Effective mass along ∇z from the ground state's density, in a tetragonal lattice with space group P4/mcc

In the infinite continuum, H = −∇² + (∇²√ρ)/√ρ has ground state √ρ, where

ρ = 1 − 0.25 C₁ + 0.5 C₂
C₁ = cos x + cos y
C₂ = sin 2x sin y cos z − sin x sin 2y cos z

The coordinates are the phases of the reciprocal basis vectors, in which ∇² = ∂x² + ∂y² + 0.75∂z². For small k along ∇z the lowest band is φ|k|². Bound φ = m/m*, which is also a mean-field condensate's superfluid fraction at this density.

Bounds are rounded outwards (lower ones down, upper ones up). Percentages come from the printed numbers.

For periodic u, the state √ρ exp(iκ(z + u)) has energy κ²J, where J = ⟨ρ|∇(z + u)|²⟩ is a mean over the cell. The best u is exact to order κ², so φ = min J/0.75. Subdividing the cell proves 0.2 ≤ ρ ≤ 1.8, so φ ≥ 0.2. By Cauchy–Schwarz, any conserved current also gives a lower bound. A uniform one gives φ ≥ 1/⟨1/ρ⟩ ≥ 0.85, and straight streamlines (Leggett) the mean of each line's harmonic mean, φ ≥ 0.92. At fixed z, ρ averages to 1, so no u(z) improves on φ ≤ 1.

Any u has a residual r = ∇·ρ∇(z + u), and correcting it would lower J by exactly ⟨r (−∇·ρ∇)⁻¹ r⟩. Replacing ρ there by its extremes puts the minimum between J − R/0.2 and J − R/1.8, where R = ⟨r (−∇²)⁻¹ r⟩. These nine waves are needed, with −∇²f = tf:

wave | t | mean square
f₁ = sin 2x sin y sin z − sin x sin 2y sin z | 5.75 | 1/4
f₂ = sin 2z | 3 | 1/2
f₃ = cos x cos y sin 2z | 5 | 1/8
f₄ = cos 2x sin 2z + cos 2y sin 2z | 7 | 1/2
f₅ = sin 3x sin y sin z − sin x sin 3y sin z | 10.75 | 1/4
f₆ = cos 3x cos y sin 2z + cos x cos 3y sin 2z | 13 | 1/4
f₇ = cos 4x sin 2z + cos 4y sin 2z | 19 | 1/2
f₈ = cos 3x cos 3y sin 2z | 21 | 1/8
f₉ = cos 4x cos 2y sin 2z + cos 2x cos 4y sin 2z | 23 | 1/4

∇z·∇C₁ = 0 and ∇z·∇C₂ = −0.75 f₁. So u = 0 has r = −0.375 f₁ and R = 0.375²×(1/4)/5.75 ≈ 0.006114, giving 0.9592 ≤ φ ≤ 0.9955. Next vary u in f₁.

−∇·(C₁∇f₁) = (31/8) f₅
−∇·(C₂∇f₁) = (3/8) f₂ − (5/8) f₃ − (7/16) f₄ + (13/8) f₆ − (19/16) f₇ − (21/8) f₈ + (23/16) f₉

With coefficient c₁, J = 0.75 + 0.1875 c₁ + 1.4375 c₁². Near its minimum, u = −0.065 f₁ has J ≈ 0.74389 and
r = −0.00125 f₁ + 0.0121875 f₂ − 0.0203125 f₃ − 0.01421875 f₄ − 0.06296875 f₅ + 0.0528125 f₆ − 0.03859375 f₇ − 0.0853125 f₈ + 0.04671875 f₉.
Then R ≈ 0.000302 (its largest parts being 31% from f₅, 18% from f₆ and 14% from f₈), so 0.9898 ≤ φ ≤ 0.9917. The best u has the symmetry of ∇z·∇ρ, and all such waves up to a cutoff give:

symmetrized waves in u | J/0.75 ≤ | φ ≥ | φ ≤ | width/(1 − φ) | time
4 with t ≤ 5.75 | 0.9919 | 0.9899 | 0.9916 | 20% | 0.9 ms
9 with t ≤ 11.75 | 0.9917 | 0.9904 | 0.9916 | 14% | 9 ms
20 with t ≤ 17.75 | 0.99157 | 0.99075 | 0.99148 | 8.5% | 0.9 ms
44 with t ≤ 29 | 0.991389 | 0.991303 | 0.991380 | 0.89% | 1 ms
97 with t ≤ 50 | 0.991370 | 0.991357 | 0.991369 | 0.14% | 10 ms
214 with t ≤ 83.75 | 0.9913667 | 0.9913652 | 0.9913665 | 0.015% | 12 ms
474 with t ≤ 140 | 0.99136626 | 0.99136617 | 0.99136625 | 0.00093% | 30 ms

So 1.00870894 ≤ m*/m ≤ 1.00870903. Second order in ρ − 1 gives 1 − 0.006114/0.75, which is provably too high, by about 5.6% of 1 − φ. Along ∇x, φ lies in [0.93617, 0.93620], so that direction is heavier.

Changing the modulation gives:

ρ | second order | certified φ
1 − 0.125 C₁ + 0.25 C₂ | 0.99796 | [0.99793, 0.99794]
1 + 0.5 C₂ | 0.99185 | [0.99151, 0.99152]
1 − 0.25 C₁ | 1 | 1